Replacing the long-range repulsion in a 12-dot piece of the triangular lattice by a short-range lower bound

The dots, with one orbital each, lie on a triangular grid:

     1       2
   3   4       5   6
 7   8   9  10  11
          12

The 18 nearest-neighbour bonds are 3–4, 5–6, 7–8–9–10–11, 1–3, 1–4, 2–5, 3–7, 3–8, 4–8, 4–9, 5–10, 5–11, 6–11, 9–12 and 10–12. The Hamiltonian is H = −t Σ hᵢⱼ + U Σ nᵢ↑nᵢ↓ + Σ Vᵢⱼnᵢnⱼ, where hᵢⱼ = Σσ (c†ᵢσ cⱼσ + h.c.) hops along a bond. Here t = 1 and U = 12, so energies are in units of t. The last sum has each pair of dots once. At r spacings apart, Vᵢⱼ is 6/r rounded to 0.01.

E₀ is the lowest energy of this finite extended Hubbard model with three electrons. How much of the repulsion can a short-range model keep, while staying below it as an operator?

Bounds are rounded outwards (lower ones down, upper ones up), and the uniform repulsion W is rounded down. Errors come from the printed numbers.

Up to one-body terms the repulsion is ½Σᵢⱼ Vᵢⱼnᵢnⱼ, with Vᵢᵢ = U. Some of its rows are:
dot 1: 12.00, 3.00, 6.00, 6.00, 2.27, 1.66, 3.00, 3.46, 3.00, 2.27, 1.73, 2.00
dot 2: 3.00, 12.00, 2.27, 3.46, 6.00, 3.46, 1.73, 2.27, 3.00, 3.46, 3.00, 2.27
dot 3: 6.00, 2.27, 12.00, 6.00, 2.00, 1.50, 6.00, 6.00, 3.46, 2.27, 1.66, 2.27
dot 4: 6.00, 3.46, 6.00, 12.00, 3.00, 2.00, 3.46, 6.00, 6.00, 3.46, 2.27, 3.00
dot 5: 2.27, 6.00, 2.00, 3.00, 12.00, 6.00, 1.66, 2.27, 3.46, 6.00, 6.00, 3.00
dot 6: 1.66, 3.46, 1.50, 2.00, 6.00, 12.00, 1.31, 1.66, 2.27, 3.46, 6.00, 2.27

Put xᵢ = nᵢ − ρᵢ, with ρ = (0.22, 0.04, 0.36, 0.21, 0.25, 0.42, 0.3, 0.24, 0.27, 0.16, 0.27, 0.26) rounded from the density of H's numerical ground state, so that Σxᵢ = 0; all eigenvalues below are on such neutral vectors. If V − W is positive semidefinite on them, dropping ½x·(V − W)x can only lower the energy. This is Onsager's argument, and it leaves the repulsion W and a one-body potential. The simpler model's ground state, tried in the full H, also gives an upper bound. A uniform on-site W can be as large as V's least eigenvalue, 3.788, whose charge pattern is (0.02, −0.11, 0.17, −0.18, 0.36, −0.25, 0.05, −0.29, 0.51, −0.57, 0.25, 0.04). With W = 3.78, the dropped term's mean in H's numerical ground state is spread over V's eigenvectors as follows.

eigenvalue v | ⟨x²⟩ along it | ½(v − 3.78)⟨x²⟩
3.788 | 0.2424 | 0.001
4.285 | 0.2559 | 0.065
4.542 | 0.2416 | 0.092
4.924 | 0.3080 | 0.176
5.150 | 0.2351 | 0.161
6.761 | 0.2665 | 0.397
7.866 | 0.2087 | 0.426
9.111 | 0.1345 | 0.359
10.862 | 0.1552 | 0.550
13.987 | 0.0990 | 0.505
22.273 | 0.0447 | 0.413

A small semidefinite program then chooses, for each of three ranges, a W that is positive semidefinite on neutral vectors and makes that mean nearly least, and V − W ⪰ 0 is checked exactly after rounding. The longest-ranged W is not shown. The table has each entry where some W isn't 0.

dot or pair | V | W on-site | W up to one bond
1 | 12.00 | 5.58 | 9.05
2 | 12.00 | 3.62 | 4.56
3 | 12.00 | 4.29 | 7.60
4 | 12.00 | 3.78 | 7.45
5 | 12.00 | 4.25 | 7.12
6 | 12.00 | 5.18 | 8.95
7 | 12.00 | 5.57 | 8.36
8 | 12.00 | 4.14 | 6.86
9 | 12.00 | 3.38 | 7.64
10 | 12.00 | 1.88 | 6.73
11 | 12.00 | 5.20 | 6.61
12 | 12.00 | 6.28 | 8.22
1–3 | 6.00 | 0 | 2.53
1–4 | 6.00 | 0 | 2.55
2–5 | 6.00 | 0 | 1.58
3–4 | 6.00 | 0 | 2.01
3–7 | 6.00 | 0 | 2.12
3–8 | 6.00 | 0 | 1.72
4–8 | 6.00 | 0 | 1.64
4–9 | 6.00 | 0 | 1.77
5–6 | 6.00 | 0 | 2.28
5–10 | 6.00 | 0 | 1.32
5–11 | 6.00 | 0 | 1.46
6–11 | 6.00 | 0 | 2.21
7–8 | 6.00 | 0 | 1.89
8–9 | 6.00 | 0 | 1.94
9–10 | 6.00 | 0 | 1.92
9–12 | 6.00 | 0 | 2.66
10–11 | 6.00 | 0 | 1.22
10–12 | 6.00 | 0 | 2.13

Each interacting model's energy is certified by Cholesky factorization in every spin sector, in about 0.04 s. The best determinant found gives 0.557, which is 0.299 above the last row's upper bound. Errors are measured from that bound, as shares of this correlation energy.

W | largest eigenvalue of V − W | dropped term's mean in H's state | Σ⟨nᵢ↑nᵢ↓⟩ in the simpler model | E₀ ≥ | E₀ ≤ | lower bound's error
none (Hartree) | 22.27 | 7.287 | 0.60 | −9.284 | 9.011 | 3191%
uniform on-site | 18.49 | 3.145 | 0.05 | −3.699 | 1.719 | 1323%
on-site | 17.80 | 2.275 | 0.05 | −3.032 | 1.866 | 1100%
up to one bond | 9.66 | 0.656 | 0.02 | −0.762 | 1.234 | 341%
up to two bonds | 3.37 | 0.215 | 0.02 | 0.013 | 0.318 | 82%
all of V | 0.00 | 0.000 | 0.02 | 0.257 | 0.258 | –

A lower bound loses the dropped mean plus whatever the simpler model gains by relaxing: in the row “up to one bond”, 0.656 + 0.364 = 1.020. Cutting V off in the fluctuations x, while keeping the one-body potential, isn't safe. Taking U alone or U and the bonds' Vᵢⱼ as W leaves least eigenvalues of −8.21 and −8.42 in V − W, and gives energies of about 5.699 and 0.516, both above E₀.